A donor in a parabolic wire and a parallel magnetic field

The confinement has ω_x = 0.1 and ω_y = 0.25, and B = 0.5 lies along z. In effective atomic units and without spin, H = ½(p + A)² + 0.005x² + 0.03125y² − 1/r, with A = (−(5/14)y, (1/7)x, 0). Enclose E, the lowest level with even parity under (x, y) → (−x, −y) and odd parity under z → −z, in the 3D continuum.

Bounds, including intermediate ones, are rounded outwards (lower ones down, upper ones up). Gaps and percentages come from the printed numbers.

Expanded, H = H₀ − 1/r with H₀ = ½p² + (149/9800)x² + (149/1568)y² + (1/7)x p_y − (5/14)y p_x. Its normal modes have Ω⁴ − 0.3225Ω² + 0.000625 = 0, or Ω = 0.04416 and 0.5662, and motion along z is free. So its spectrum in the sector starts at E₀ ≈ 0.3052.

By the diamagnetic inequality in the half-space z > 0, 0.335(p + A)² − 1/r ≥ −0.125/0.67. The rest of H is at least 0.1300, so E ≥ −0.0566. Giving 0.16p² to the attraction puts its level n = 2 at −0.125/0.32. Then H₀ − 0.16p² has Ω⁴ − 0.25195Ω² + 4.5356e-7 = 0, or Ω = 0.001342 and 0.5019, so it's at least 0.2516. Together, E ≥ −0.1391. From above, the trial function r e^(−λr) with nℓ, m = 2p, 0 has ⟨H⟩ ≈ 0.5λ² − 0.5λ + 0.16534/λ², and λ = 0.92 gives E ≤ 0.1586.

To prove E ≥ ε, show that H − ε has no negative eigenvalue. For a share t of the kinetic energy, write H − ε = [t(p² + λ²)/2 − 1/r] + W. The bracket is diagonal in the Sturmians, which are Coulomb functions with the common exponent λ and ⟨1/r⟩ = 1. Its entries are tλn − 1, with n = radial nodes + ℓ + 1, so only the first few are negative. If W ≥ 0, then W ≥ WP(PWP)⁻¹PW for any projector P (Aronszajn), and with P on a few Sturmians that leaves a finite matrix. For one function φ, with w = ⟨s, Wφ⟩ on each Sturmian s, the determinant changes sign, so that one negative eigenvalue is lifted, if ⟨φ, Wφ⟩ + Σw²/(tλn − 1) < 0. Sturmians left out of a table have w = 0.

Take t = 0.324, λ = 1.2 and ε = 0.012. Then H₀ − 0.162p² has Ω⁴ − 0.251071Ω² + 1.36447e-7 = 0, or Ω = 7.3720e-4 and 0.50107, so it's at least 0.25090. That is at least ε + tλ²/2 = 0.24528, so W ≥ 0. For the single Sturmian φ with nℓ, m = 2p, 0,
  Wφ = [1.6224/r − 0.732 + (149/9800)x² + (149/1568)y² + (1/7)x p_y − (5/14)y p_x]φ.
The table has each operator's element between s and φ at λ = 1. By scaling, w is their sum with the weights −0.732/1.2 = −0.61, (149/9800)/1.2³ ≈ 0.008798658, (149/1568)/1.2³ ≈ 0.05499161, (1/7)/1.2 ≈ 0.1190476 and (−5/14)/1.2 ≈ −0.2976190, plus 1.6224 for s = φ.
s (nℓ, m) | overlap | x² | y² | x p_y | y p_x | w | tλn − 1 | w²/(tλn − 1)
2p, 0 | 2 | 3 | 3 | 0 | 0 | 0.59377 | −0.2224 | −1.5853
3p, 0 | −1 | −9/2 | −9/2 | 0 | 0 | 0.32294 | 0.1664 | 0.62674
4p, 0 | 0 | 9√10/10 | 9√10/10 | 0 | 0 | 0.18155 | 0.5552 | 0.059367
4f, 2 | 0 | 2√3 | −2√3 | √3/2 | √3/2 | −0.31466 | 0.5552 | 0.17833
4f, 0 | 0 | −6√10/5 | −6√10/5 | 0 | 0 | −0.24207 | 0.5552 | 0.10554
4f, −2 | 0 | 2√3 | −2√3 | −√3/2 | −√3/2 | −0.0053697 | 0.5552 | 5.19e-5
5p, 0 | 0 | −3√5/10 | −3√5/10 | 0 | 0 | −0.042792 | 0.944 | 0.00194
5f, 2 | 0 | −√6/2 | √6/2 | 0 | 0 | 0.056575 | 0.944 | 0.00339
5f, 0 | 0 | 3√5/5 | 3√5/5 | 0 | 0 | 0.085584 | 0.944 | 0.0077591
5f, −2 | 0 | −√6/2 | √6/2 | 0 | 0 | 0.056575 | 0.944 | 0.00339
The last column and ⟨φ, Wφ⟩ = 0.59377 add up to −0.0050 < 0. That lifts the bracket's only negative entry, so E ≥ 0.012.

Now P takes all Sturmians with n ≤ N. The upper bound is Rayleigh–Ritz's in the same shells, with its own λ, and both are checked in interval arithmetic.
N | functions | λ | t | lower | upper | gap/binding | seconds, given λ
2 | 1 | 1.2 | 0.324 | 0.012 | 0.160 | 0.64 | 0.02
3 | 2 | 1.2 | 0.32 | 0.021 | 0.142 | 0.52 | 0.02
4 | 6 | 1.2 | 0.28 | 0.053 | 0.090 | 0.16 | 0.02
6 | 19 | 1.2 | 0.27 | 0.0663 | 0.0777 | 0.049 | 0.02
8 | 44 | 1.5 | 0.18 | 0.0724 | 0.07531 | 0.013 | 0.03
11 | 110 | 1.5 | 0.179 | 0.07404 | 0.07462 | 0.0025 | 0.1
15 | 280 | 1.5 | 0.179 | 0.074437 | 0.074478 | 1.8e-4 | 0.8
18 | 489 | 2 | 0.106 | 0.0744627 | 0.0744687 | 2.6e-5 | 3
With E₀ ≈ 0.30516389, the binding energy obeys 0.2306951 ≤ E₀ − E ≤ 0.2307012, and relative gaps use its lower end. The earlier lower bounds fall short of the best upper one by 57% (diamagnetic inequality), 93% (shared kinetic energy) and 27% (one-function projection).

Keeping only the lowest angular momenta, at N = 15 and the same λ, with t searched afresh:
max ℓ | its weight in ψ at N = 18 (uncertified) | lower | upper
1 | 0.88908 | 0.016 | 0.138
3 | 0.09641 | 0.056 | 0.086
5 | 0.01226 | 0.0694 | 0.0770
7 | 0.00185 | 0.0732 | 0.07506
9 | 3.2e-4 | 0.07413 | 0.07462

The best Ritz function's moments (uncertified), with the first trial's in brackets, are ⟨1/r⟩ ≈ 0.367 (0.460), ⟨x²⟩ ≈ 1.75 (1.77), ⟨y²⟩ ≈ 1.12 (1.77), ⟨z²⟩ ≈ 10.2 (5.32) and ⟨L_z⟩ ≈ 0.0320 (0).

Varying B:
B | E₀ | binding at least | at most
0.175 | 0.1957 | 0.20884 | 0.20886
0.35 | 0.2475 | 0.22014 | 0.22017
0.5 | 0.3052 | 0.23069 | 0.23071
0.7 | 0.3913 | 0.24367 | 0.24382

The sector's lowest level of H + gy² is concave in g, and its slope is the mean ⟨y²⟩. So the chords between lower bounds at ±g and E ≤ 0.0744687 enclose that mean.
g | lower at g | lower at −g | mean ≥ | ≤
0.002 | 0.0766871 | 0.0722035 | 1.109 | 1.133
0.0001 | 0.0745747 | 0.0743506 | 1.06 | 1.19
0.00002 | 0.0744851 | 0.0744403 | 0.82 | 1.42